The spectral gap from a supersymmetric partner

(a) On the line let W = 3x³ − (1/4)x|x| − 2x and H₋ = −d²/dx² + W² − W′. Its gap Δ is the slowest relaxation rate of the diffusion dX = −2W(X)dt + √2·dB. Bound Δ.
(b) As in (a), with W = 3x³ − (1/2)x|x| − 2x.
(c) As in (a), with W = 3x³ − (3/2)x|x| − 2x.

Bounds are rounded outwards (lower ones down, upper ones up). Percentages come from the rounded numbers as printed.

(a) With Q = d/dx + W, H₋ = Q†Q annihilates the normalizable exp(−∫W). QQ† has the same spectrum without that zero, so Δ is the lowest level of H = QQ† = −d²/dx² + V, with V = W² + W′. V and its ground state are even, so only x > 0 is written. For x > 0, V = 9x⁶ − 3x⁵/2 − 191x⁴/16 + x³ + 13x² − x/2 − 2.

The Bakry–Émery bound Δ ≥ inf 2W′ says nothing, as 2W′ = 18x² − x − 4 gets down to about −4.0.

For real w(x), integrating ‖ψ′ + wψ‖² by parts gives H = A†A + U, with A = d/dx + w and U = V + w′ − w² (w(0) = 0 leaves no boundary term). As A†A ≥ 0, Δ ≥ inf U, and a number lies under U if the difference can be written with no negative term.

With w = bx² + ax, U = 9x⁶ − 3x⁵/2 − (b² + 191/16)x⁴ + (1 − 2ab)x³ + (13 − a²)x² + (2b − 1/2)x + a − 2, and inf U is largest near a = 3.08 and b = −0.414. For w = 31x/10 − 9x²/20,
  w′ = 31/10 − 9x/10 and w² = 81x⁴/400 − 279x³/100 + 961x²/100
  U = 9x⁶ − 3x⁵/2 − 607x⁴/50 + 379x³/100 + 339x²/100 − 7x/5 + 11/10
  U − 19/20 = (x − 3/4)²[(x − 1/5)²(9x² + 78x/5 + 20/3) + 13x²/1200 + 298x/1125] + 101x³/7200 + 31x²/3840 ≥ 0
so Δ ≥ 19/20 = 0.95.

No orthogonality is needed for an upper bound on the partner. The state ψ = e^(−a²x²/2) has ⟨xⁿ⁺²⟩/⟨xⁿ⟩ = (n + 1)/(2a²) and ⟨x⟩ = 1/(√π·a), and kinetic energy a²/2. So ⟨H⟩ = a²/2 + 135/(8a⁶) − 3/(√π·a⁵) − 573/(64a⁴) + 1/(√π·a³) + 13/(2a²) − 1/(2√π·a) − 2, which has a minimum near a = 1.80, and a = 7/4 gives Δ ≤ 49/32 + 69120/117649 − 3072/(16807√π) − 2292/2401 + 64/(343√π) + 104/49 − 2/(7√π) − 2 < 1.128.

So 0.950 ≤ Δ ≤ 1.128, a gap of 16% of Δ itself. Numerically (uncertified) Δ ≈ 1.1018. On the same scale the lower bound misses it by 14%, and the upper by 2.4%.

(b) For x > 0, V = 9x⁶ − 3x⁵ − 47x⁴/4 + 2x³ + 13x² − x − 2.

The Bakry–Émery bound Δ ≥ inf 2W′ says nothing, as 2W′ = 18x² − 2x − 4 gets down to about −4.1.

With w = ax, U = 9x⁶ − 3x⁵ − 47x⁴/4 + 2x³ + (13 − a²)x² − x + a − 2, and inf U is largest near a = 2.82. For w = 14x/5,
  w′ = 14/5 and w² = 196x²/25
  U = 9x⁶ − 3x⁵ − 47x⁴/4 + 2x³ + 129x²/25 − x + 4/5
  U − 187/250 = (x − 1/10)²[(x − 9/10)²(9x² + 15x + 275271/81700) + (3481/817)(x − 4493/5900)²] + 1101x/25000 ≥ 0
so Δ ≥ 187/250 = 0.748.

The state ψ = e^(−a²x²/2) has ⟨xⁿ⁺²⟩/⟨xⁿ⟩ = (n + 1)/(2a²) and ⟨x⟩ = 1/(√π·a), and kinetic energy a²/2. So ⟨H⟩ = a²/2 + 135/(8a⁶) − 6/(√π·a⁵) − 141/(16a⁴) + 2/(√π·a³) + 13/(2a²) − 1/(√π·a) − 2, which has a minimum near a = 1.77, and a = 7/4 gives Δ ≤ 49/32 + 69120/117649 − 6144/(16807√π) − 2256/2401 + 128/(343√π) + 104/49 − 4/(7√π) − 2 < 0.984.

So 0.748 ≤ Δ ≤ 0.984, a gap of 24% of Δ itself. Numerically (uncertified) Δ ≈ 0.9651. On the same scale the lower bound misses it by 22%, and the upper by 2.0%.

(c) For x > 0, V = 9x⁶ − 9x⁵ − 39x⁴/4 + 6x³ + 13x² − 3x − 2.

The Bakry–Émery bound Δ ≥ inf 2W′ says nothing, as 2W′ = 18x² − 6x − 4 gets down to about −4.5.

With w = ax, U = 9x⁶ − 9x⁵ − 39x⁴/4 + 6x³ + (13 − a²)x² − 3x + a − 2, and inf U is largest near a = 2.55. For w = 63x/25,
  w′ = 63/25 and w² = 3969x²/625
  U = 9x⁶ − 9x⁵ − 39x⁴/4 + 6x³ + 4156x²/625 − 3x + 13/25
  U − 43/200 = (x − 1/5)²[9(x² − 3x/10 − 4/5)² + (33/25)(x − 307/264)² + 4223/52800] + 29x³/500 + 77x²/5000 ≥ 0
so Δ ≥ 43/200 = 0.215.

With w = kx³ + bx² + ax, U = (9 − k²)x⁶ − (2bk + 9)x⁵ − (2ak + b² + 39/4)x⁴ + (6 − 2ab)x³ + (−a² + 3k + 13)x² + (2b − 3)x + a − 2, and inf U is largest near a = 2.55, b = 0.553 and k = −0.958. For w = −5x³/6 + 5x²/12 + 31x/12,
  w′ = −5x²/2 + 5x/6 + 31/12 and w² = 25x⁶/36 − 25x⁵/36 − 595x⁴/144 + 155x³/72 + 961x²/144
  U = 299x⁶/36 − 299x⁵/36 − 809x⁴/144 + 277x³/72 + 551x²/144 − 13x/6 + 7/12
  U − 5/16 = (x − 1/4)²[(x − 11/12)²(299x²/36 + 299x/27 + 4415/864) + 979x/15552 + 4921/124416] + 59x²/9216 ≥ 0
so Δ ≥ 5/16 > 0.312.

The state ψ = e^(−a²x²/2) has ⟨xⁿ⁺²⟩/⟨xⁿ⟩ = (n + 1)/(2a²) and ⟨x⟩ = 1/(√π·a), and kinetic energy a²/2. So ⟨H⟩ = a²/2 + 135/(8a⁶) − 18/(√π·a⁵) − 117/(16a⁴) + 6/(√π·a³) + 13/(2a²) − 3/(√π·a) − 2, which has a minimum near a = 1.67, and a = 5/3 gives Δ ≤ 25/18 + 19683/25000 − 4374/(3125√π) − 9477/10000 + 162/(125√π) + 117/50 − 9/(5√π) − 2 < 0.495.

So 0.312 ≤ Δ ≤ 0.495, a gap of 38% of Δ itself. Numerically (uncertified) Δ ≈ 0.4843. On the same scale the lower bounds 0.215 and 0.312 miss it by 56% and 36%, and the upper by 2.2%.